H₆⁵⁺ as a triangle with its edges' midpoints: a lower bound from the local energy of a combination of Slater functions

An electron moves around these fixed nuclei, with positions (x, y, z) in bohr:
  1: charge 1 at (2.08, 0, 0)
  2: charge 1 at (−1.04, 1.8, 0)
  3: charge 1 at (−1.04, −1.8, 0)
  4: charge 1 at (0.52, 0.9, 0)
  5: charge 1 at (−1.04, 0, 0)
  6: charge 1 at (0.52, −0.9, 0)
E is the ground-state energy. In atomic units, without the constant repulsion between the nuclei, H = −∇²/2 + V, where V is the sum over the nuclei of −(charge)/(distance from the nucleus). Write Δ for ∇².
A variational calculation with many Gaussians gives E ≈ −3.2980 (computed). The task is to prove a lower bound without a basis set.

Terms that are alike share a coefficient, and are written as sums:
  Σ is over all the nuclei
  Σ_A is over nuclei 1, 2 and 3
  Σ_B is over nuclei 4, 5 and 6
  Σ_K is over the pairs (1, 4), (1, 6), (2, 4), (2, 5), (3, 5) and (3, 6), 1.8 apart
  Σ_L is over the pairs (4, 5), (4, 6) and (5, 6), 1.8 apart
  Σ_T is over the triples (1, 4, 6), (2, 4, 5) and (3, 5, 6)
Inside a sum, a, b and d are the electron's distances from the first, second and third nucleus. So |∇a| = 1 and Δa = 2/a, and c = ∇a·∇b is the cosine of the angle between the directions to the two nuclei. Also r² = x² + y² + z².

For a positive function P, which may have cusps but no kink across a surface, the local energy of φ = P is
  W = Hφ/φ = V − ΔP/(2P).
For any state ψ, integration by parts gives ⟨ψ|H − W|ψ⟩ = ∫|∇ψ − ψ∇φ/φ|²/2 ≥ 0, so E ≥ inf W (Barta's inequality). If P is a linear combination of fixed functions, W ≥ a given bound is one linear constraint on the coefficients for each point, so the best bound comes from linear programs, and needs no integrals. Only a few constraints are active. Adding a multiple of f to P changes W at the rate ((V − W)f − Δf/2)/P. The sum of these rates, weighted by the active constraints' Lagrange multipliers, is the rate at which the best bound starts to change, so it gives the coefficient's sign. The exception is an f that outgrows P far away, as a negative coefficient would then make P negative. Limits are for ε → 0⁺. Where W diverges, the constraint is that its leading coefficient is not negative, and the rates are those of that coefficient. The rates use the printed coefficients. Multipliers and optimized values are only computed. The multipliers add up to 1, apart from those where W diverges, and negligible ones are left out. “Proved” means that P > 0 and W ≥ the bound were verified for all configurations by interval arithmetic on boxes, with 1/r as a coordinate far away, and with each pole bounded through its coefficient. Proved bounds are rounded down, and the gaps and their percentages come from the bounds and E as printed.

Far away, W tends to −k²/2 if P falls off as exp(−kr), so the bound can only approach E if k ≤ √(−2E) ≈ 2.57. Start with equal orbitals on all the nuclei, P = Σ(exp(−2.3a)). At a nucleus, W has a pole with coefficient 2.3/P minus the charge. For one nucleus of each kind:
  nucleus 1: P ≈ 1.033, coefficient 1.227
  nucleus 4: P ≈ 1.064, coefficient 1.162
No pole is negative, and E ≥ −4.86 is proved, which leaves a gap of 1.6 to the computed E. W is lowest at (0, 0, 0), 1.0 from nuclei 4, 5 and 6, which is constraint (1).

Each new term comes from a scan of simple ones, with exponents and constants sized from the variational calculation. Every candidate in turn is added, with all the coefficients roughly optimized, and is set aside if that fails or makes them very large. One of the rest is picked by how close its bound comes to the computed E, with a penalty for a long formula. The other candidates shown are sampled afterwards, favouring those that gain, but leaving out any that beat it or nearly tie. Pairs of the candidates shown are tried too, though some may be skipped. A pair is kept only if it looks clearly better than those tried that include the term picked and have no tiny coefficient. The search also tries dropping a term that it added earlier. These tries are reported only when they are adopted.

Round 1. About 70 candidates are tried for a term βf, including these:
  f = z² exp(−2.3√(3 + r²))/(3 + r²), Δf = (2/(3 + r²) − 16.1z²/((3 + r²)√(3 + r²)) − 14z²/(3 + r²)² + 5.29r²z²/(3 + r²)² + 11.5r²z²/((3 + r²)²√(3 + r²)) + 8r²z²/(3 + r²)³) exp(−2.3√(3 + r²)).
  f = Σ_L(b² exp(−2.3a) + a² exp(−2.3b)), Δf = Σ_L((6 − 4.6b²/a + 5.29b² − 9.2bc) exp(−2.3a) + (6 − 4.6a²/b + 5.29a² − 9.2ac) exp(−2.3b)). It outgrows P far away, so β ≥ 0.
  f = Σ_B(exp(−4a)), Δf = Σ_B((16 − 8/a) exp(−4a)).
  f = Σ_K(a exp(−2.3b)), Δf = Σ_K((2/a − 4.6a/b + 5.29a − 4.6c) exp(−2.3b)). It outgrows P far away, so β ≥ 0.
  f = Σ_K(exp(−1.84a − 0.46b)), Δf = Σ_K((−3.68/a − 0.92/b + 0.2116(17 + 8c)) exp(−1.84a − 0.46b)).
  f = Σ_T(abd exp(−0.77a − 0.77b − 0.77d)).
  f = Σ_L((a + b) exp(−1.15a − 1.15b)), Δf = Σ_L((2/a − 2.3(a + b)/a + 2/b − 2.3(a + b)/b − 4.6(1 + c) + 2.645(1 + c)(a + b)) exp(−1.15a − 1.15b)). It outgrows P far away, so β ≥ 0.
With all the coefficients optimized again:
  f | rate at (1) | best β | bound
  z² exp(−2.3√(3 + r²))/(3 + r²) | −0.021 | −3.1 | −4.79
  Σ_L(b² exp(−2.3a) + a² exp(−2.3b)) | −9.7 | no gain (meaning under about 1% of what is left to gain)
  Σ_B(exp(−4a)) | −0.57 | −0.41 | −4.60
  Σ_K(a exp(−2.3b)) | 1.6 | 0.35 | −4.62
  Σ_K(exp(−1.84a − 0.46b)) | −0.10 | −0.24 | −4.83
  Σ_T(abd exp(−0.77a − 0.77b − 0.77d)) | 1.2 | 1.1 | −4.24
  Σ_L((a + b) exp(−1.15a − 1.15b)) | 3.2 | 2.3 | −3.82
Keep Σ_L((a + b) exp(−1.15a − 1.15b)), so that P = Σ(exp(−2.3a)) + β Σ_L((a + b) exp(−1.15a − 1.15b)).
With β = 2, E ≥ −3.83 is proved, which leaves a gap of 0.53.
At the optimum, the active constraint is:
  (1) (−0.72, 1.25, 0), 0.64 from nucleus 2: multiplier 1

Round 2. About 70 candidates are tried for a term γf, including these:
  f = Σ_T(exp(−0.77a − 0.77b − 0.77d)).
  f = Σ_L(exp(−1.15a − 1.15b)/(a + b)), Δf = Σ_L((−2.3/(a(a + b)) − 2.3/(b(a + b)) + 2.645(1 + c)/(a + b) − 2/(a(a + b)²) − 2/(b(a + b)²) + 4.6(1 + c)/(a + b)² + 4(1 + c)/(a + b)³) exp(−1.15a − 1.15b)).
  f = Σ_K(exp(−2.3a − 1.15b)), Δf = Σ_K((−4.6/a − 2.3/b + 1.3225(5 + 4c)) exp(−2.3a − 1.15b)).
  f = Σ_K(exp(−1.15a − 1.15b)/(a + b)), Δf = Σ_K((−2.3/(a(a + b)) − 2.3/(b(a + b)) + 2.645(1 + c)/(a + b) − 2/(a(a + b)²) − 2/(b(a + b)²) + 4.6(1 + c)/(a + b)² + 4(1 + c)/(a + b)³) exp(−1.15a − 1.15b)).
  f = Σ_K((a² − b²) exp(−4a)), Δf = Σ_K((−24a + 8b²/a + 16a² − 16b² + 16bc) exp(−4a)).
With all the coefficients optimized again:
  f | rate at (1) | best γ | bound
  Σ_T(exp(−0.77a − 0.77b − 0.77d)) | 0.19 | 8.3 | −3.51
  Σ_L(exp(−1.15a − 1.15b)/(a + b)) | −0.033 | −1.4 | −3.78
  Σ_K(exp(−2.3a − 1.15b)) | 0.36 | 1.4 | −3.56
  Σ_K(exp(−1.15a − 1.15b)/(a + b)) | 0.37 | 1.1 | −3.57
  Σ_K((a² − b²) exp(−4a)) | 2.9 | 0.053 | −3.70
Keep Σ_T(exp(−0.77a − 0.77b − 0.77d)), so that P = Σ(exp(−2.3a)) + β Σ_L((a + b) exp(−1.15a − 1.15b)) + γ Σ_T(exp(−0.77a − 0.77b − 0.77d)).
With γ = 8 and β = 2.6, E ≥ −3.52 is proved, which leaves a gap of 0.22.
At the optimum, the active constraints are:
  (1) (0.3, 0.5, 0), 0.46 from nucleus 4: multiplier 0.93
  (2) (0, 0, 0), 1.0 from nuclei 4, 5 and 6: multiplier 0.07

Round 3. About 70 candidates are tried for a term δf, including these:
  f = Σ_L(exp(−2.3a − 1.15b) + exp(−1.15a − 2.3b)), Δf = Σ_L((−4.6/a − 2.3/b + 1.3225(5 + 4c)) exp(−2.3a − 1.15b) + (−2.3/a − 4.6/b + 1.3225(5 + 4c)) exp(−1.15a − 2.3b)).
  f = Σ_K(exp(−1.15a − 1.15b)/(a + b)).
  f = Σ_K(exp(−1.84a − 0.46b)).
  f = Σ_L(exp(−2a − 2b)), Δf = Σ_L((−4/a − 4/b + 8 + 8c) exp(−2a − 2b)).
With all the coefficients optimized again:
  f | rates at (1), (2) | weighted sum | best δ | bound
  Σ_L(exp(−2.3a − 1.15b) + exp(−1.15a − 2.3b)) | 0.15, 0.031 | 0.14 | 0.76 | −3.422
  Σ_K(exp(−1.15a − 1.15b)/(a + b)) | −0.031, −0.040 | −0.032 | −2.0 | −3.460
  Σ_K(exp(−1.84a − 0.46b)) | −0.065, −0.050 | −0.064 | −0.52 | −3.481
  Σ_L(exp(−2a − 2b)) | 0.050, 0.018 | 0.048 | 2.3 | −3.415
Keep Σ_L(exp(−2a − 2b)), so that P = Σ(exp(−2.3a)) + β Σ_L((a + b) exp(−1.15a − 1.15b)) + γ Σ_T(exp(−0.77a − 0.77b − 0.77d)) + δ Σ_L(exp(−2a − 2b)).
With δ = 2.3, γ = 6.5 and β = 3.5, E ≥ −3.417 is proved, which leaves a gap of 0.12.
At the optimum, the active constraints are:
  (1) (−1.7, 1.2, 0), 0.89 from nucleus 2: multiplier 0.44
  (2) (−1.6, 0, 0), 0.56 from nucleus 5: multiplier 0.32
  (3) (0.3, 0.5, 0), 0.46 from nucleus 4: multiplier 0.13
  (4) (0, 0, 0), 1.0 from nuclei 4, 5 and 6: multiplier 0.11

Round 4. So far k = 2.3. Try other values in P = Σ(exp(−ka)) + β Σ_L((a + b) exp(−0.5ka − 0.5kb)) + γ Σ_T(exp(−ka/3 − kb/3 − kd/3)) + δ Σ_L(exp(−2a − 2b)), with k/3 rounded up to two digits, optimizing the coefficients for each:
  k = 1.8: −3.565
  k = 2: −3.482
  k = 2.2: −3.417
  k = 2.3: −3.415
  k = 2.4: −3.485
  k = 2.5: −3.616
So k stays at 2.3.

Round 5. About 70 candidates are tried for a term ηf, including these:
  f = Σ_B(exp(−4a)).
  f = Σ_K((a + b)² exp(−1.15a − 1.15b)), Δf = Σ_K((4(a + b)/a − 2.3(a + b)²/a + 4(a + b)/b − 2.3(a + b)²/b + 4(1 + c) − 9.2(1 + c)(a + b) + 2.645(1 + c)(a + b)²) exp(−1.15a − 1.15b)). It outgrows P far away, so η ≥ 0.
  f = Σ_L(b² exp(−2.3a) + a² exp(−2.3b)). It outgrows P far away, so η ≥ 0.
  f = Σ_A(exp(−4a)), Δf = Σ_A((16 − 8/a) exp(−4a)).
  f = Σ_K(ab exp(−2a − 2b)), Δf = Σ_K((2a/b + 2b/a − 8a − 8b + 2c + 8ab − 4ac − 4bc + 8abc) exp(−2a − 2b)).
With all the coefficients optimized again:
  f | rates at (1), (2), (3), (4) | weighted sum | best η | bound
  Σ_B(exp(−4a)) | −0.028, −0.10, −0.057, −0.074 | −0.060 | −0.11 | −3.410
  Σ_K((a + b)² exp(−1.15a − 1.15b)) | 0.79, 0.086, −0.42, −0.13 | 0.31 | 0.035 | −3.411
  Σ_L(b² exp(−2.3a) + a² exp(−2.3b)) | 0.10, 4.2, −1.7, −1.2 | 1.0 | 0.023 | −3.404
  Σ_A(exp(−4a)) | −0.13, −0.0046, −0.0028, −0.0016 | −0.059 | −0.28 | −3.401
  Σ_K(ab exp(−2a − 2b)) | 0.036, 0.0081, −0.0061, −0.0086 | 0.017 | 1.7 | −3.390
Keep Σ_K(ab exp(−2a − 2b)), so that P = Σ(exp(−2.3a)) + β Σ_L((a + b) exp(−1.15a − 1.15b)) + γ Σ_T(exp(−0.77a − 0.77b − 0.77d)) + δ Σ_L(exp(−2a − 2b)) + η Σ_K(ab exp(−2a − 2b)).
With η = 2, δ = 4, γ = 4.5 and β = 3.4, E ≥ −3.393 is proved, which leaves a gap of 0.095.
At the optimum, the active constraints are:
  (1) (0, 0, 0), 1.0 from nuclei 4, 5 and 6: multiplier 0.52
  (2) (−1.54, 0, 0), 0.50 from nucleus 5: multiplier 0.29
  (3) (−0.86, 1.37, 0), 0.47 from nucleus 2: multiplier 0.19

Round 6. About 60 candidates are tried for a term ζf, including these:
  f = r² exp(−2.3√(1 + r²)), Δf = (6 + 5.29r⁴/(1 + r²) + 2.3r⁴/((1 + r²)√(1 + r²)) − 16.1r²/√(1 + r²)) exp(−2.3√(1 + r²)). It outgrows P far away, so ζ ≥ 0.
  f = Σ_K(exp(−1.15a − 1.15b)/(a + b)).
  f = Σ_A(a³ exp(−2.3a)), Δf = Σ_A((12a − 18.4a² + 5.29a³) exp(−2.3a)). It outgrows P far away, so ζ ≥ 0.
  f = Σ_K((b² − a²) exp(−4b)), Δf = Σ_K((8a²/b − 24b − 16a² + 16ac + 16b²) exp(−4b)).
  f = z² exp(−2.3√(3 + r²))/(3 + r²).
With all the coefficients optimized again:
  f | rates at (1), (2), (3) | weighted sum | best ζ | bound
  r² exp(−2.3√(1 + r²)) | −0.099, −0.00062, −0.0095 | −0.053 | no gain
  Σ_K(exp(−1.15a − 1.15b)/(a + b)) | −0.039, −0.016, 0.23 | 0.019 | 1.2 | −3.372
  Σ_A(a³ exp(−2.3a)) | −0.041, −0.043, −0.31 | −0.093 | no gain
  Σ_K((b² − a²) exp(−4b)) | 0.51, 0.48, 0.19 | 0.44 | 0.022 | −3.382
  z² exp(−2.3√(3 + r²))/(3 + r²) | −0.0020, −0.00057, −0.00051 | −0.0013 | −20 | −3.364
Keep z² exp(−2.3√(3 + r²))/(3 + r²), so that P = Σ(exp(−2.3a)) + β Σ_L((a + b) exp(−1.15a − 1.15b)) + γ Σ_T(exp(−0.77a − 0.77b − 0.77d)) + δ Σ_L(exp(−2a − 2b)) + η Σ_K(ab exp(−2a − 2b)) + ζz² exp(−2.3√(3 + r²))/(3 + r²).
With ζ = −20, η = 2, δ = 3, γ = 4.6 and β = 3.45, E ≥ −3.366 is proved, which leaves a gap of 0.068.

In all, P = Σ(exp(−2.3a)) + 3.45 Σ_L((a + b) exp(−1.15a − 1.15b)) + 4.6 Σ_T(exp(−0.77a − 0.77b − 0.77d)) + 3 Σ_L(exp(−2a − 2b)) + 2 Σ_K(ab exp(−2a − 2b)) − 20z² exp(−2.3√(3 + r²))/(3 + r²)
gives E ≥ −3.366. The gap is 2.1% of the binding energy, −E.